The Hartree–Fock weight in thiophenolate, from energy moments

Thiophenolate, C₆H₅S⁻, is the planar ring C(S)–CH–CH–CH–CH–CH, numbered 1 to 6 in that order, with S7 on C1. The ring atoms lie on a circle in the yz plane, with z pointing from its centre to C1 and numbers increasing from +z towards +y, and outside bonds are radial. Its bonds, and their symmetric copies, are C1–C2 = 1.43, C2–C3 = 1.39, C3–C4 = 1.40, C1–S7 = 1.74 and C–H = 1.09 Å. Ĥ is the Coulomb Hamiltonian of 8 π electrons (50 more are frozen) in 7 orbitals: π₁² π₂² π₃² π₄² of Hartree–Fock (RHF) in cc-pVDZ, and the 3 virtual π combinations closest to the STO-3G space. Its rounded integrals define a finite-basis problem, not the continuum one. Energies are in mEh, with totals counted from E(RHF) = −627.683 Eh. The Fock levels are π₁ −343, π₂ −203 (28% on C1), π₃ −184 (26% each on C3 and C5), π₄ −71 (63% on S7), π₅ 402 (26% each on C2 and C6), π₆ 406 (36% on C1) and π₇ 623 (20% on C1). Percentages are uncertified weights of orbitals on atoms and, below, of vectors in excitations i → a of the RHF determinant (only the largest are listed).

ψ is the lowest of 260 ¹A₁ states (in C₂v), with energy E₀. Bound w = |⟨Φ|ψ⟩|², for the RHF determinant Φ, from its Lanczos coefficients a_k (diagonal) and b_k, which encode its energy moments, and a sharp floor under the second level. Bounds are rounded outwards. Widths are taken from the printed bounds; other table entries, intermediate steps and diagnostics use unrounded values.

As exceptions, (V/D)², the share of the variance and the share of the slack come from the printed numbers.

The second ¹A₁ level (84% π₄ → π₆), rounded down, is β = 221. A verified Cholesky factorization of Ĥ − β plus a rank-one term proves that only ψ lies below it (this step needs the whole matrix, and is not timed below). So w is Φ's whole weight below 221. These are the heaviest excitations in ψ, each with the norm V and mean energy D of its part of ĤΦ, and the first-order weight (V/D)² (all uncertified):
excitation | coupling V | energy D | (V/D)² | weight in ψ
π₃² → π₅² | 79 | 687 | 0.013 | 0.014
π₂ π₃ → π₅ π₆ | 74 | 805 | 0.0085 | 0.011
π₁ π₃ → π₅ π₇ | 79 | 1209 | 0.0043 | 0.0097
π₃ π₄ → π₅ π₆ | 56 | 703 | 0.0063 | 0.0081
π₂² → π₆² | 61 | 788 | 0.0060 | 0.0067

Their V² make up 51% of the variance, b₁² = 221.34². With a₁ = 0, Cantelli's inequality gives w ≥ 221²/(221² + 221.34²) ≈ 0.499. Next, a₂ = 860.01, so the Ritz values are 430.005 ∓ √(430.005² + 221.34²) = −53.62 and 913.63. As E₀ is below the first, averaging (Ĥ − 913.63)² in Φ gives w ≤ (221.34² + 913.63²)/967.25² ≈ 0.945 (Gauss). For the other side, the pivots of the Lanczos matrix minus β start from d₁ = −221, with d₂ = 860.01 − 221 + 221.34²/221 = 860.7. Closing the chain with a* = β + b₂²/d₂ = 221 + 369.68²/860.7 = 379.8 makes β an eigenvalue, with the levels −76.8, 221 and 1095.6 (Gauss–Radau) and the lowest eigenvector (1, −0.3472, 0.2811). No spectrum with these moments has less weight below β (Chebyshev–Markov–Stieltjes), so w ≥ 1/(1 + 0.3472² + 0.2811²) ≈ 0.833.

Repeating this for 8 steps (0.7 ms to find a_k and b_k), the lowest levels also enclose E₀ (Lehmann, Ritz). The last column uses the uncertified w = 0.91786:
k | a_k | b_k | d_k | a* | E₀ ≥ | E₀ ≤ | w ≥ | w ≤ | width/(1 − w)
1 | 0 | 221 | −221 | −1 | −221.7 | 0 | 0.499 | 1 | 6.1
2 | 860 | 370 | 861 | 380 | −76.9 | −53.6 | 0.833 | 0.945 | 1.4
3 | 1254 | 600 | 875 | 632 | −65.0 | −60.0 | 0.894 | 0.927 | 0.40
4 | 1678 | 672 | 1045 | 653 | −62.5 | −61.3 | 0.9118 | 0.9205 | 0.11
5 | 1713 | 620 | 1060 | 584 | −61.88 | −61.67 | 0.9166 | 0.9187 | 0.026
6 | 1621 | 841 | 1037 | 903 | −61.784 | −61.726 | 0.91759 | 0.91824 | 0.0079
7 | 1582 | 807 | 679 | 1180 | −61.770 | −61.749 | 0.91775 | 0.91802 | 0.0033
8 | 2092 | 801 | 912 | 925 | −61.7639 | −61.7580 | 0.917827 | 0.917916 | 0.0011

At k = 3, 72% of the slack is in the lower bound, whose spectrum puts 0.053 at 221. The true second level has 0.0013, and the heaviest excited levels have 0.010 at 473 (33% π₃ π₄ → π₅ π₆), 0.0094 at 533 (34% π₃² → π₅²) and 0.013 at 564 (39% π₂ π₃ → π₅ π₆), uncertified. Lowering β to 80 or −5 would leave w ≥ 0.830 or 0.561. Knowing E₀ = −61.76 would give Eckart's w ≥ 221/282.76 ≈ 0.781, and Gordon's w ≤ 1/(1 + (61.76/221.34)²) ≈ 0.928, and then [0.902, 0.920] at k = 2, [0.9147, 0.9184] at k = 3 and [0.91722, 0.91802] at k = 4.